Do 5dσ and 6hσ cross in NaF¹⁹⁺?

An electron in ℝ³ has H = −½Δ − 11/r_A − 9/r_B in atomic units, with A and B fixed R apart. In ξ = (r_A+r_B)/R and η = (r_B−r_A)/R, the level 5dσ has axial angular momentum m = 0, 2 nodes in ξ and 2 nodes in η, and 6hσ has m = 0, no node in ξ and 5 nodes in η (the names are those of the united atom). Are their energies E(R) ever equal?

Bounds are rounded outwards (lower ones down, upper ones up). The column "apart by at least" and the percentage come from the printed bounds.

5dσ starts from charge 20's 5d as −8 − (1056/175)R². 3sσ, 4pσ and 5dσ never cross, so at large R they end at −121/18 (n = 3 on A), −9/2 (n = 3 on B) and −121/32 (n = 4 on A), 5dσ with parabolic numbers n₁ = 2, n₂ = 1. There it is about −121/32 − 9/R + 54/(11R²).
6hσ starts from charge 20's 6h as −50/9 − 0.2849R². The levels 1sσ, 2pσ, … differ only in η nodes and never cross. At large R the first 5 go to A's n = 1 to 3 and B's n = 1 to 2, so 6hσ ends at −9/2 on B, with n = 3 and parabolic numbers n₁ = 0, n₂ = 2. There it is about −9/2 − 11/R − 11/R².
These series put 5dσ lower at small R and 6hσ lower at large R.

With E = −2p²/R², 2r_Ar_B(H−E) is the sum of X = −∂(ξ²−1)∂ + p²(ξ²−1) − 20Rξ on ξ > 1 and Y = −∂(1−η²)∂ + p²(1−η²) − 2Rη on |η| < 1. 5dσ pairs X's third eigenvalue α with Y's third β, and 6hσ the lowest with the sixth. As α + β grows with p and vanishes at the level, a level is above a trial energy exactly when its α + β > 0 there. On Laguerre and Legendre series, X and Y are diagonal plus a sum of squares. Dropping the squares beyond a cut gives exact floors under α and β, and zeroing the coefficients beyond it gives ceilings.
At R = 1.5 and p = 2.9, 5dσ has α ≤ −13 and β ≤ 11, so α + β ≤ −2; 6hσ has α ≥ −32 and β ≥ 34, so α + β ≥ 2. So 5dσ < −2(2.9/1.5)² < 6hσ.
At R = 2.5 and p = 5, 5dσ has α ≥ −12 and β ≥ 20, so α + β ≥ 8; 6hσ has α ≤ −45 and β ≤ 44, so α + β ≤ −1. So 6hσ < −2(5/2.5)² < 5dσ.
Hence they cross between 1.5 and 2.5. At 2.5, cuts at N Laguerre and L Legendre terms give:
N | L | 6hσ | 5dσ | apart by at least | time
4 | 7 | [−10.4, −8.1] | [−6.8, −6.6] | 1.3 | 6 ms
4 | 9 | [−8.90, −8.65] | [−6.74, −6.70] | 1.91 | 6 ms
5 | 11 | [−8.68, −8.66] | [−6.72, −6.71] | 1.94 | 7 ms

Bisecting [1.5, 2.5], with cuts that enclose each level to 1/30 of their difference before rounding:
R | 5dσ | 6hσ | lower | N, L (each the larger of the two levels')
2 | [−7.31, −7.29] | [−7.72, −7.71] | 6hσ | 5, 10
1.8 | [−7.58, −7.57] | [−7.18, −7.17] | 5dσ | 5, 10
1.9 | [−7.432, −7.431] | [−7.445, −7.444] | 6hσ | 5, 11
1.85 | [−7.51, −7.50] | [−7.31, −7.30] | 5dσ | 5, 10
1.88 | [−7.461, −7.460] | [−7.391, −7.389] | 5dσ | 5, 10
1.89 | [−7.447, −7.445] | [−7.418, −7.416] | 5dσ | 5, 10
1.895 | [−7.4390, −7.4389] | [−7.4308, −7.4306] | 5dσ | 5, 11
A crossing lies in [1.895, 1.9], a range of 0.26%. The product RE falls as R grows, by the virial theorem, so the energy there is between 1.9×(−7.4319)/1.895 ≥ −7.452 and 1.895×(−7.4389)/1.9 ≤ −7.419, using long cuts for 5dσ's floor at 1.9 and its ceiling at 1.895.

There, uncertified, 5dσ has kinetic energy 4.77, ⟨ξ⟩ = 1.72 and ⟨η⟩ = 0.28 in its eigenfunctions of X and Y, and 6hσ has 12.62, 1.34 and −0.03, so the slopes differ by 7.85/1.90 ≈ 4.1. Both have m = 0, yet the non-crossing rule fails, because α is a further conserved quantity: about −13.7 for 5dσ and −36.9 for 6hσ.

Since RE falls, on a stretch [x, y] the difference 5dσ − 6hσ is at least (y × 5dσ's floor at y − x × 6hσ's ceiling at x)/y:
on [3.5, 5], (3.5×8.6 − 5×5.4)/5 ≥ 0.620;
on [2.5, 3.5], (2.5×8.6 − 3.5×6)/3.5 ≥ 0.142.
That excludes a crossing from 2.5 to 5.